Quantum energy of scalar vibrations on the NbO net at T = 1/10

The infinite NbO net has sites A, B and C in each cell (r₁,r₂,r₃). The bonds are A–B, A–B(−1,−1,0), A–C, A–C(−1,0,−1), B–C(0,1,0), B–C(0,0,−1) and their translates, where a bare letter means cell 0. Each site has one displacement u, with mass 2 on A and 1 on B, C. Bonds have energy ½κ(u − u′)², with κ = 1 on every bond. With ħ and Boltzmann's constant 1, bound W, the excess of the quantum over the classical mean energy per mode.

Bounds are rounded outwards (lower ones down, upper ones up), and the gaps between them come from the printed numbers.

W is the mean of g = T(y coth y − 1), y = 5√x, over the eigenvalues x = ω² of D, the matrix of force constants with each row divided by the mass of its site. As a sum of 2Tx/(x + ν²) over Matsubara frequencies ν, g(x) has derivatives of alternating sign. The absolute entries of D map the site weights (1, 2, 2) to (6, 14, 14), at most 7 times as much, so x ≤ 7.

Site A has four springs to mass 1, so Dᵢᵢ = 2 and (D²)ᵢᵢ = 2² + 4×1/2 = 6.
Each of the two sites B and C has two springs to mass 2 and two springs to mass 1, so Dᵢᵢ = 4 and (D²)ᵢᵢ = 4² + 2×1/2 + 2×1 = 19.

For k = 0, 1, …, the moments mₖ = ⟨xᵏ⟩ begin 1, 10/3, 44/3, 220/3, 1174/3, 2170, 37028/3, 71492. The means of (7 − x)xᵏ begin 11/3, 26/3, 88/3, 122, 1708/3, 8542/3.

A Gauss, Radau or Lobatto rule replaces the spectrum by a few weighted nodes with the same moments up to order K, fixing none, one or both ends of x's range as nodes. The others are the roots of a polynomial that is orthogonal under the weight which vanishes at those ends. The rule integrates a Hermite interpolant of g, whose remainder has one sign, so rules with a node at 0 give lower bounds and the others upper bounds.
K = 1: Lobatto gives (11/21) g(0) + (10/21) g(7), so W ≥ 0.582.
   Gauss gives g(10/3), so W ≤ 0.813.
K = 2: Radau gives (8/33) g(0) + (25/33) g(22/5), so W ≥ 0.718.
   Radau gives (121/153) g(26/11) + (32/153) g(7) ≈ 0.529 + 0.256, so W ≤ 0.785.
K = 3: Lobatto gives (73/462) g(0) + 0.7083 g(44/13) + (44/329) g(7) ≈ 0 + 0.5807 + 0.1635, so W ≥ 0.744.
   Gauss, from the roots of 8x² − 55x + 66, gives 0.5276 g((55 − √913)/16) + 0.4724 g((55 + √913)/16) ≈ 0.276 + 0.498, so W ≤ 0.774.
K = 4: Radau, from the roots of 66x² − 515x + 814, gives (98/1221) g(0) + 0.5349 g(2.202) + 0.3848 g(5.601) ≈ 0 + 0.343 + 0.417, so W ≥ 0.760.
   Radau, from the roots of 146x² − 869x + 886, gives 0.44008 g(1.306) + 0.49315 g(4.646) + (392/5871) g(7) ≈ 0.2075 + 0.4822 + 0.0817, so W ≤ 0.772.
K = 5: Lobatto, from the roots of 443x² − 3050x + 4087, gives (221/4087) g(0) + 0.47565 g(1.8224) + 0.4260 g(5.063) + (295/6666) g(7) ≈ 0 + 0.27349 + 0.43667 + 0.05412, so W ≥ 0.7642.
   Gauss, from the roots of 28x³ − 290x² + 837x − 590, gives 0.32873 g(1.0452) + 0.3907 g(3.424) + 0.2806 g(5.888) ≈ 0.1352 + 0.3224 + 0.3124, so W ≤ 0.7700.
K = 6: Radau, from the roots of 2065x³ − 23417x² + 77565x − 68543, gives 0.02931 g(0) + 0.384115 g(1.40761) + 0.35115 g(3.9260) + 0.23542 g(6.0064) ≈ 0 + 0.18945 + 0.31277 + 0.26494, so W ≥ 0.7671.
   Radau, from the roots of 1547x³ − 14526x² + 37337x − 23516, gives 0.279345 g(0.937843) + 0.36395 g(2.9413) + 0.33308 g(5.5106) + 0.023626 g(7) ≈ 0.10734 + 0.27570 + 0.35764 + 0.02889, so W ≤ 0.7696.

Gaps are relative to the last row's midpoint, W ≈ 0.769, and some odd K are skipped.
K | W ≥ | W ≤ | gap/W
6 | 0.7671 | 0.7696 | 0.33%
7 | 0.7679 | 0.7693 | 0.18%
8 | 0.76837 | 0.76913 | 0.099%
10 | 0.76869 | 0.76896 | 0.035%
12 | 0.768814 | 0.768906 | 0.012%
14 | 0.768853 | 0.768887 | 0.0044%
16 | 0.768865 | 0.768879 | 0.0018%
These rules and 16 exact moments took 0.2 s. The Wigner–Kirkwood series begins 25/9 − 550/27 + 137500/567 − 1834375/567 ≈ −3010, with growing terms. Over a range of T, K = 8 gives:
T | W ≥ | W ≤
2/5 | 0.506919 | 0.506920
1/5 | 0.671593 | 0.671666
1/10 | 0.76837 | 0.76913
1/20 | 0.8176 | 0.8191
1/40 | 0.8422 | 0.8441

Taking diagonal elements on A alone, with moments 1, 2, 6, 24, 113, 582, …, bounds its kinetic energy per coordinate: 0.3346762 ≤ ⟨p²/2m⟩ ≤ 0.3346838, where classically it is 1/20.